The 4pσ level of LiH³⁺ at R = 6 bohr

An electron in ℝ³ has H = −½Δ − 3/r_A − 1/r_B in atomic units, with A and B fixed 6 apart. In ξ = (r_A+r_B)/6 and η = (r_B−r_A)/6, 4pσ has axial angular momentum m = 0, 2 nodes in ξ and one node in η. We enclose the 4pσ eigenvalue E.

Bounds are rounded outwards (lower ones down, upper ones up). Gaps and percentages come from the printed numbers, unless stated otherwise.

At R = 0 the level is the 4p state of charge 4, at −1/2. 3sσ and 4pσ never cross, so at large R they end at −1/2 (n = 3 on A) and −9/32 (n = 4 on A), 4pσ with parabolic numbers n₁ = 2, n₂ = 1.

With E = −(1/18)p², 2r_Ar_B(H−E) splits into
X = −∂(ξ²−1)∂ + p²(ξ²−1) − 24ξ on ξ > 1 and Y = −∂(1−η²)∂ + p²(1−η²) − 12η on |η| < 1.
Let α be X's third eigenvalue, and β Y's second. Both grow with p, and they cancel at the p of 4pσ. So any p and λ with α ≥ λ ≥ −β prove E ≥ −(1/18)p², and the reverse inequalities prove the reverse.

For a lower bound take p = 2.68 and λ = −5.8, and put ν = 24/2p = 300/67 and x = 5.36(ξ−1). Expand in Laguerre functions, f = e^(−x/2) Σ cₖLₖ(x). X is the diagonal 10.72(k+1/2) − ν(ν−1) − 24, plus D†D with D = x d/dx + x/2 − 233/67. D†D is a sum of squares that link neighbouring k. Dropping the squares that reach k ≥ 4 can only lower X + 5.8. It leaves a diagonal tail ≥ 14.4 and this form, exact in the proof and rounded here:
−28.41c₀² − 17.69c₁² − 6.971c₂² + 3.749c₃² + (3.478c₀ + c₁)² + (2.478c₁ + 2c₂)² + (1.478c₂ + 3c₃)².
Gaussian elimination, here and below on the exact form, gives the pivots −16.3 (c₀), −9.81 (c₁), 1.71 (c₂), 1.29 (c₃). Each negative one counts an eigenvalue under λ, and with 2 negative pivots, α ≥ −5.8.

On series Σ (2l+1)uₗPₗ(η) of Legendre polynomials, Y − 5.8 has the form Σ [(2l+1)(l²+l−17.8)uₗ² + 12(l+1)(uₗ−uₗ₊₁)² + 7.1824(l+1)(l+2)(uₗ−uₗ₊₂)²/(2l+3)]. Dropping the squares that reach l ≥ 7 leaves a tail ≥ 38.2 and this symmetric 7×7 band matrix:
l | diagonal | to l+1 | to l+2 | pivot
0 | −1.012 | −12 | −4.788 | −1.01
1 | −2.781 | −24 | −8.619 | 140
2 | 18.10 | −36 | −12.31 | 33.1
3 | 67.98 | −48 | −15.96 | 32.5
4 | 159.7 | −60 | −19.59 | 42.0
5 | 282.2 | −72 | – | 82.6
6 | 406.2 | – | – | 240
With one negative pivot, β ≥ 5.8 and E ≥ −(1/18)(2.68)² ≥ −0.3991.

For an upper bound keep every square, but set the coefficients with k ≥ 4 or l ≥ 7 to zero, which can only raise α and β. At p = 2.66, λ = −5.9 and ν = 600/133, X + 5.9 gives
−28.62c₀² − 17.98c₁² − 7.340c₂² + 3.300c₃² + (3.511c₀ + c₁)² + (2.511c₁ + 2c₂)² + (1.511c₂ + 3c₃)² + (0.5113c₃)²,
with pivots −16.3 (c₀), −9.92 (c₁), 1.49 (c₂), −1.26 (c₃), so α < −5.9. Y − 5.9 gives Σ [(2l+1)(l²+l−17.9)uₗ² + 12(l+1)(uₗ−uₗ₊₁)² + 7.0756(l+1)(l+2)(uₗ−uₗ₊₂)²/(2l+3)]:
l | diagonal | to l+1 | to l+2 | pivot
0 | −1.183 | −12 | −4.717 | −1.18
1 | −3.209 | −24 | −8.491 | 119
2 | 17.35 | −36 | −12.13 | 31.4
3 | 66.91 | −48 | −15.72 | 28.8
4 | 158.3 | −60 | −19.30 | 23.3
5 | 303.7 | −72 | – | −79.1
6 | 515.0 | – | – | 781
With 2 negative pivots, β < 5.9 and E < −0.3930.

Keeping N Laguerre and L Legendre terms, and tuning p, gives these bounds on E. The spreads are the distances between the two bounds on α, and on β, at the true p.
N | L | α spread | β spread | lower | upper | gap/(−E) | time
0 | 0 | – | – | −0.889 | none | – | 6 ms
4 | 3 | 0.02 | 9 | −0.506 | −0.352 | 39% | 9 ms
4 | 5 | 0.02 | 2 | −0.416 | −0.392 | 6.1% | 9 ms
4 | 7 | 0.02 | 0.03 | −0.39633 | −0.39559 | 0.19% | 9 ms
5 | 9 | 0.0001 | 0.0001 | −0.3957900 | −0.3957870 | 0.00076% | 9 ms
6 | 11 | 2×10⁻⁶ | 1×10⁻⁷ | −0.395787829 | −0.395787796 | 8.3×10⁻⁶% | 10 ms
The first row, with no squares, solves 10p + 12/p − 144/p² = 34. With long cuts but one whole group of squares omitted, the bound is −0.650 without 12(1−η) (64% too low), −0.485 without p²(1−η²) (23% too low) and −0.485 without D†D (23% too low).

Uncertified, the eigenfunctions of X and Y for 4pσ have ⟨ξ⟩ = 1.904, ⟨ξ²⟩ = 4.315, ⟨η⟩ = 0.453 and ⟨η²⟩ = 0.340. So ⟨1/r_A⟩ = (1/3)(1.904 + 0.453)/(4.315 − 0.340) = 0.198, ⟨1/r_B⟩ = (1/3)(1.904 − 0.453)/(4.315 − 0.340) = 0.122. Their unrounded values give ⟨−½Δ⟩ = 0.319 and, by the virial theorem, dE/dR = 0.013.

Changing the number of η nodes from 1, cuts that reach a gap of 0.01% before rounding give:
level | ξ, η nodes | p | N | L | E
3sσ | 2, 0 | 3.3 | 4 | 8 | [−0.61108, −0.61102]
4pσ | 2, 1 | 2.7 | 5 | 8 | [−0.39582, −0.39578]
5dσ | 2, 2 | 2.4 | 5 | 9 | [−0.31000, −0.30999]
6fσ | 2, 3 | 2.2 | 6 | 9 | [−0.25756, −0.25755]
7gσ | 2, 4 | 1.8 | 7 | 9 | [−0.18743, −0.18741]